Quantum free energy of scalar vibrations on the corner-sharing octahedral lattice at T = 1/10

The infinite corner-sharing octahedral lattice has sites A, B and C in each cell (r₁,r₂,r₃). The bonds are A–B, A–B(−1,0,0), A–B(0,0,−1), A–B(−1,0,−1), A–C, A–C(0,−1,0), A–C(0,0,−1), A–C(0,−1,−1), B–C, B–C(1,0,0), B–C(0,−1,0), B–C(1,−1,0) and their translates, where a bare letter means cell 0. Each site has one displacement u, with mass 2 on A and 1 on B, C. Bonds have energy ½κ(u − u′)², with κ = 1 on every bond. With ħ and Boltzmann's constant 1, bound W, the excess of the quantum over the classical free energy per mode.

Bounds are rounded outwards (lower ones down, upper ones up), and the gaps between them come from the printed numbers.

W is the mean of g = T ln(sinh y/y), y = 5√x, over the eigenvalues x = ω² of D, the matrix of force constants with each row divided by the mass of its site. As a sum of T ln(1 + x/ν²) over Matsubara frequencies ν, g(x) has derivatives of alternating sign. The absolute entries of D map the site weights (1, 2, 2) to (12, 28, 28), at most 14 times as much, so x ≤ 14.

Site A has eight springs to mass 1, so Dᵢᵢ = 4 and (D²)ᵢᵢ = 4² + 8×1/2 = 20.
Each of the two sites B and C has four springs to mass 2 and four springs to mass 1, so Dᵢᵢ = 8 and (D²)ᵢᵢ = 8² + 4×1/2 + 4×1 = 70.

For k = 0, 1, …, the moments mₖ = ⟨xᵏ⟩ begin 1, 20/3, 160/3, 1400/3, 4300, 123160/3, 1208944/3, 4048648. The means of (14 − x)xᵏ begin 22/3, 40, 280, 6700/3, 57440/3, 515296/3.

A Gauss, Radau or Lobatto rule replaces the spectrum by a few weighted nodes with the same moments up to order K, fixing none, one or both ends of x's range as nodes. The others are the roots of a polynomial that is orthogonal under the weight which vanishes at those ends. The rule integrates a Hermite interpolant of g, whose remainder has one sign, so rules with a node at 0 give lower bounds and the others upper bounds.
K = 1: Lobatto gives (11/21) g(0) + (10/21) g(14), so W ≥ 0.718.
   Gauss gives g(20/3), so W ≤ 0.966.
K = 2: Radau gives (1/6) g(0) + (5/6) g(8), so W ≥ 0.899.
   Radau gives (121/141) g(60/11) + (20/141) g(14) ≈ 0.732 + 0.214, so W ≤ 0.946.
K = 3: Lobatto gives (17/147) g(0) + (40/49) g(7) + (10/147) g(14) ≈ 0 + 0.8125 + 0.1026, so W ≥ 0.915.
   Gauss, from the roots of 2x² − 25x + 60, gives 0.4308 g((25 − √145)/4) + 0.5692 g((25 + √145)/4) ≈ 0.263 + 0.672, so W ≤ 0.935.
K = 4: Radau, from the roots of 6x² − 85x + 260, gives (2/39) g(0) + 0.48457 g((85 − √985)/12) + 0.46415 g((85 + √985)/12) ≈ 0 + 0.3643 + 0.5631, so W ≥ 0.9274.
   Radau, from the roots of 102x² − 1165x + 2460, gives 0.35604 g(2.7961) + 0.62225 g(8.6255) + (200/9213) g(14) ≈ 0.19739 + 0.70343 + 0.03275, so W ≤ 0.9336.
K = 5: Lobatto, from the roots of 246x² − 3162x + 8399, gives 0.03396 g(0) + 0.4088 g(3.751) + 0.54475 g(9.1030) + 0.01246 g(14) ≈ 0 + 0.2747 + 0.6362 + 0.0188, so W ≥ 0.9297.
   Gauss, from the roots of 40x³ − 782x² + 4425x − 6460, gives 0.2561 g(2.255) + 0.468677 g(6.87226) + 0.27519 g(10.423) ≈ 0.12291 + 0.46123 + 0.34860, so W ≤ 0.9328.
K = 6: Radau, from the roots of 1615x³ − 34766x² + 223890x − 399175, gives 0.017774 g(0) + 0.3135 g(2.947) + 0.48513 g(7.733) + 0.18357 g(10.847) ≈ 0 + 0.1800 + 0.5132 + 0.2381, so W ≥ 0.9313.
   Radau, from the roots of 29945x³ − 531148x² + 2692740x − 3527090, gives 0.2133 g(2.029) + 0.38533 g(5.9467) + 0.39555 g(9.7617) + 0.005799 g(14) ≈ 0.0953 + 0.3468 + 0.4818 + 0.0087, so W ≤ 0.9326.

Gaps are relative to the last row's midpoint, W ≈ 0.932, and some odd K are skipped.
K | W ≥ | W ≤ | gap/W
6 | 0.9313 | 0.9326 | 0.14%
7 | 0.93155 | 0.93228 | 0.078%
8 | 0.93185 | 0.93223 | 0.041%
10 | 0.93203 | 0.93216 | 0.014%
12 | 0.932079 | 0.932123 | 0.0047%
14 | 0.932097 | 0.932114 | 0.0018%
16 | 0.9321031 | 0.9321097 | 0.00071%
These rules and 16 exact moments took 0.2 s. The Wigner–Kirkwood series begins 25/9 − 500/27 + 62500/243 − 3359375/756 ≈ −4202, with growing terms. Over a range of T, K = 8 gives:
T | W ≥ | W ≤
2/5 | 0.530243 | 0.530244
1/5 | 0.752993 | 0.753043
1/10 | 0.93185 | 0.93223
1/20 | 1.05558 | 1.05644
1/40 | 1.1346 | 1.1359

Doubling the mass of every A changes the moments to 1, 6, 48, 424, 3933, …, and K = 16 then gives 0.8494645 ≤ W′ ≤ 0.8494738. The reduced isotopic partition-function ratio r per A has ln r = 3(W − W′)/T, so 2.47887 ≤ ln r ≤ 2.47936, where Bigeleisen and Mayer's first-order formula gives 8.33.